An electron in a hard sphere with an axial octupole and a magnetic field

In atomic units and without spin, H = ½(p + A)² + 10(2z³ − 3x²z − 3y²z), with A = 2(−y, x, 0), in the continuum ball r < 1, with ψ = 0 at its wall. Enclose E, the lowest level with L_z = −2. Levels are counted within that sector.

Bounds are rounded outwards (lower ones and floors down, upper ones up). Gaps come from the printed numbers.

Split off U = 10(2z³ − 3x²z − 3y²z) + 2(x² + y²), which is at least −20 in the ball. The rest, including 2L_z, separates, and local energies bound its first levels:
level | orbital | at least | with U = −20
1 | 3d | 12.60 | −7.40
2 | 4f | 20.41 | 0.41
3 | 5g | 29.47 | 9.47
4 | 4d | 37.35 | 17.35
5 | 6h | 39.76 | 19.76
6 | 5f | 50.25 | 30.25

Try f = r²(1 − r)Y(2, −2), where Y(ℓ, m) are normalized spherical harmonics with Condon–Shortley signs.
  (2z³ − 3x²z − 3y²z)Y(2, −2) = r³[−(4√7/21)Y(3, −2) + (10√77/231)Y(5, −2)], and ⟨r³⟩ = 21/55.
  (x² + y²)Y(2, −2) = r²[(6/7)Y(2, −2) − (2√3/21)Y(4, −2)], and ⟨r²⟩ = 28/55.
With ⟨½p²⟩ = 18, E ≤ 18 − 4 + 48/55 ≤ 14.88, and the variance is 141.7. Temple's bound E ≥ ⟨H⟩ − variance/(ρ − ⟨H⟩) needs a floor ρ under level 2 but above ⟨H⟩, and 0.41 is too low.

To raise it, replace U by sU − 20(1 − s), so that every level rises with s. A floor ρ for one level then stays valid at larger s. There, each negative root of (H − ρ)v = μ(H − ρ)²v in a basis gives a floor ρ + 1/μ for one of the levels below (Lehmann). With 105 polynomials, and each s chosen beforehand from their Ritz values:
s | floor used | new floors, from level 1 | seconds, given the matrices
0.45 | 30.25 for level 6 | 1.86, 9.73, 18.73, 26.54, 29.09 | 0.009
0.55 | 29.09 for level 5 | 3.89, 11.81, 20.78, 28.55 | 0.006
0.9 | 28.55 for level 4 | 10.94, 19.10, 27.92 | 0.005
1 | 27.92 for level 3 | 12.94, 21.19 | 0.006
With ρ = 21.19 as the floor for level 2, the single function f gives E ≥ 14.873 − 141.7/6.317 ≥ −8. Four orthogonal functions, each normalized, do better:
function | row of H | row of H² | coefficient
r²(1 − r)Y(2, −2) | 14.8727, 6.8295, −2.0745, 1.6322 | 362.866, 789.136, −100.937, 119.106 | 50
r²(1 − r)(r − 7/10)Y(2, −2) | 6.8295, 44.9641, −1.2869, 1.3289 | 789.136, 3715.312, −141.516, 183.353 | −11
r³(1 − r)Y(3, −2) | −2.0745, −1.2869, 24.2692, −0.2421 | −100.937, −141.516, 981.969, −23.143 | 1
r⁵(1 − r)Y(5, −2) | 1.6322, 1.3289, −0.2421, 49.2549 | 119.106, 183.353, −23.143, 4162.310 | −1
That mixture has ⟨H⟩ ≈ 34870.842/2623 ≈ 13.2943, ⟨H²⟩ ≈ 479001.535/2623 ≈ 182.616 and variance 5.88, so 12.54 ≤ E ≤ 13.30.

Lehmann's lower bound is Temple's for the best mixture. Here it and Ritz's upper bound use polynomials in r, x, y and z that vanish at the wall, and Δ ≈ 8.26 is the distance to level 2.
degree | functions | Lehmann from 21.19 | Ritz | gap/Δ | seconds, given the matrices
3 | 1 | −8 | 15 | 2.8 | 0.004
4 | 3 | 12.53 | 13.12 | 0.071 | 0.004
5 | 6 | 12.64 | 13.02 | 0.046 | 0.003
6 | 10 | 12.82 | 12.97 | 0.018 | 0.004
7 | 15 | 12.9369 | 12.9439 | 8.5e-4 | 0.004
9 | 28 | 12.9414 | 12.9428 | 1.7e-4 | 0.004
11 | 45 | 12.9426176 | 12.9426270 | 1.1e-6 | 0.005
13 | 66 | 12.94262616 | 12.94262649 | 4.0e-8 | 0.006
The first floor, 0.41, is below E itself.

The best function has ⟨2z³ − 3x²z − 3y²z⟩ ≈ −0.0806 (f has 0) and ⟨x² + y²⟩ ≈ 0.374 (f has 0.436), and its largest weights are 0.95680 on Y(2, −2), 0.04077 on Y(3, −2), 0.00212 on Y(5, −2), 2.2e-4 on Y(4, −2) and 8.5e-5 on Y(6, −2) (uncertified).

Scaling the applied fields:
factor | steps in s | level 2's floor before | after | lower | upper
0.1 | 1 | 22.01 | 24.02 | 16.2119 | 16.2120
0.3 | 1 | 17.21 | 23.28 | 15.4377 | 15.4378
0.7 | 2 | 7.61 | 22.00 | 13.9693 | 13.9694
1 | 4 | 0.41 | 21.19 | 12.9426 | 12.9427
1.3 | 5 | −6.79 | 20.51 | 11.9858 | 11.9859